XY triangular-lattice fragment of six spins with a mode that reaches two spins

With Pauli matrices X, Y, Z, and no cut-off on the quanta, whose energy is the unit,
H = h + a†a + gV(a + a†), g = 1,
h = 0.5(X₁ + X₂ + X₃ + X₄ + X₅ + X₆) − 0.5(X₁X₂ + Y₁Y₂ + X₁X₃ + Y₁Y₃ + X₂X₃ + Y₂Y₃ + X₃X₄ + Y₃Y₄ + X₄X₅ + Y₄Y₅ + X₄X₆ + Y₄Y₆ + X₅X₆ + Y₅Y₆),
V = Z₂ + Z₆.
Enclose the lowest energy E.

Bounds are rounded outwards (lower ones down, upper ones up). Gaps come from the printed numbers.

h has the lowest level −6.941. With |A|² = A†A, dropping |a + gV|² leaves h − V² ≥ −9.499, where
V² = 2 + 2Z₂Z₆.
The bound ignores the commutators
C = [h, V] = −i(Y₂ + Y₆) + i(X₁Y₂ − Y₁X₂ − X₂Y₃ + Y₂X₃ + X₄Y₆ − Y₄X₆ + X₅Y₆ − Y₅X₆),
D = [V, C] = −2(X₂ + X₆) + 2(X₁X₂ + Y₁Y₂ + X₂X₃ + Y₂Y₃ + X₄X₆ + Y₄Y₆ + X₅X₆ + Y₅Y₆),
C†C = 10 − 2(X₁ + X₃ + X₄ + X₅) − 2(Z₁Z₂ − X₁X₃ − Y₁Y₃ + Z₂Z₃ − Y₂Y₆ − X₄X₅ − Y₄Y₅ + Z₄Z₆ + Z₅Z₆) − 2(X₁Y₂Y₆ − Y₁X₂Y₆ − X₂Y₃Y₆ + Y₂X₃Y₆ + Y₂X₄Y₆ − Y₂Y₄X₆ + Y₂X₅Y₆ − Y₂Y₅X₆) + 2(X₁Y₂X₄Y₆ − X₁Y₂Y₄X₆ − Y₁X₂X₄Y₆ + Y₁X₂Y₄X₆ + X₁Y₂X₅Y₆ − X₁Y₂Y₅X₆ − Y₁X₂X₅Y₆ + Y₁X₂Y₅X₆ − X₂Y₃X₄Y₆ + X₂Y₃Y₄X₆ + Y₂X₃X₄Y₆ − Y₂X₃Y₄X₆ − X₂Y₃X₅Y₆ + X₂Y₃Y₅X₆ + Y₂X₃X₅Y₆ − Y₂X₃Y₅X₆).

Eigenstates have ⟨[H, Va]⟩ = ⟨(C − V)a − gV²⟩ = 0. Adding cg times this and its adjoint turns the square into |a + g(1 − c)V − gcC|², and leaves h − g²[(1 + c²)V² − c(1 − c)D + c²C†C]. Its lowest level, a lower bound on E for any c, is at least −9.188 at c = 0.03, −9.014 at 0.05, −8.697 at 0.1, −8.785 at 0.15 and −9.611 at 0.2 (near the best of eleven values tried, 10 ms in all). For c = 0.1 the operator is
h − 1.01V² + 0.09D − 0.01C†C = −2.12 + 0.52(X₁ + X₃ + X₄ + X₅) + 0.32(X₂ + X₆) − 0.32(X₁X₂ + Y₁Y₂ + X₂X₃ + Y₂Y₃ + X₄X₆ + Y₄Y₆ + X₅X₆ + Y₅Y₆) + 0.02(Z₁Z₂ + Z₂Z₃ − Y₂Y₆ + Z₄Z₆ + Z₅Z₆) − 0.52(X₁X₃ + Y₁Y₃ + X₄X₅ + Y₄Y₅) − 2.02Z₂Z₆ − 0.5(X₃X₄ + Y₃Y₄) + 0.02(X₁Y₂Y₆ − Y₁X₂Y₆ − X₂Y₃Y₆ + Y₂X₃Y₆ + Y₂X₄Y₆ − Y₂Y₄X₆ + Y₂X₅Y₆ − Y₂Y₅X₆) − 0.02(X₁Y₂X₄Y₆ − X₁Y₂Y₄X₆ − Y₁X₂X₄Y₆ + Y₁X₂Y₄X₆ + X₁Y₂X₅Y₆ − X₁Y₂Y₅X₆ − Y₁X₂X₅Y₆ + Y₁X₂Y₅X₆ − X₂Y₃X₄Y₆ + X₂Y₃Y₄X₆ + Y₂X₃X₄Y₆ − Y₂X₃Y₄X₆ − X₂Y₃X₅Y₆ + X₂Y₃Y₅X₆ + Y₂X₃X₅Y₆ − Y₂X₃Y₅X₆).

The adiabatic bound works with the coordinate q = (a + a†)/2 instead. The zero-point energy of an oscillator of frequency κ gives a†a ≥ (1 − κ²)q² − (1 − κ)/2, and what is left can be minimized at each q. The lowest level of h + 2qV is concave in q, so it lies above its chords, and its slope is at most 4 in size. At q = 0, ±0.4, …, ±2.4 it is at least −6.942, −7.327, −8.283, −9.531, −10.917, −12.377, −13.878. With κ = 0.05 the worst piece is −5.077 − 3.65q + 0.9975q² − 0.475, at q ≈ 1.830, so E ≥ −8.891. A finer and wider grid gives −8.885 at κ = 0.05, and a coherent state at q = 1.8 gives E ≤ −8.399.

Ritz gives −7.398 with 1 quantum, −7.676 with 2, −8.107 with 4, −8.422 with 8 and −8.4496011 with 16. From below, E ≥ x if every 64×64 pivot Fₙ = h + n − x − (n + 1)g²VFₙ₊₁⁻¹V is positive, where a completed square shows Fₙ ≥ n/2 for large n. With that and Ritz at 32 quanta, E is in [−8.4496036, −8.4496035] (0.1 s). Relative to the shift from h's level (≈ 1.51) the gaps are 69% (square), 16% (commutator) and 29% (adiabatic).

uncertified means | h | V² | D | C†C
lowest level at c = 0 | −6.46 | 3.04 | 11.43 | 13.00
at c = 0.1 | −6.06 | 3.35 | 9.52 | 11.41
Ritz state, with ⟨a†a⟩ ≈ 3.1 | −5.16 | 3.59 | 5.91 | 23.11

As g varies, with the lower bounds on the left:
g | square | commutator (c) | adiabatic (κ) | E | coherent state
0.25 | −7.069 | −6.997 (0.15) | −6.985 (0.92) | [−6.973, −6.972] | −6.941
0.5 | −7.478 | −7.182 (0.2) | −7.133 (0.65) | [−7.082, −7.081] | −6.941
0.75 | −8.251 | −7.579 (0.2) | −7.595 (0.2) | [−7.383, −7.382] | −7.145
1 | −9.499 | −8.697 (0.1) | −8.885 (0.05) | [−8.450, −8.449] | −8.399
1.5 | −13.734 | −13.127 (0.05) | −13.532 (0.05) | [−13.043, −13.042] | −13.031
2 | −20.326 | −19.936 (0.03) | −20.403 (0) | [−19.905, −19.904] | −19.901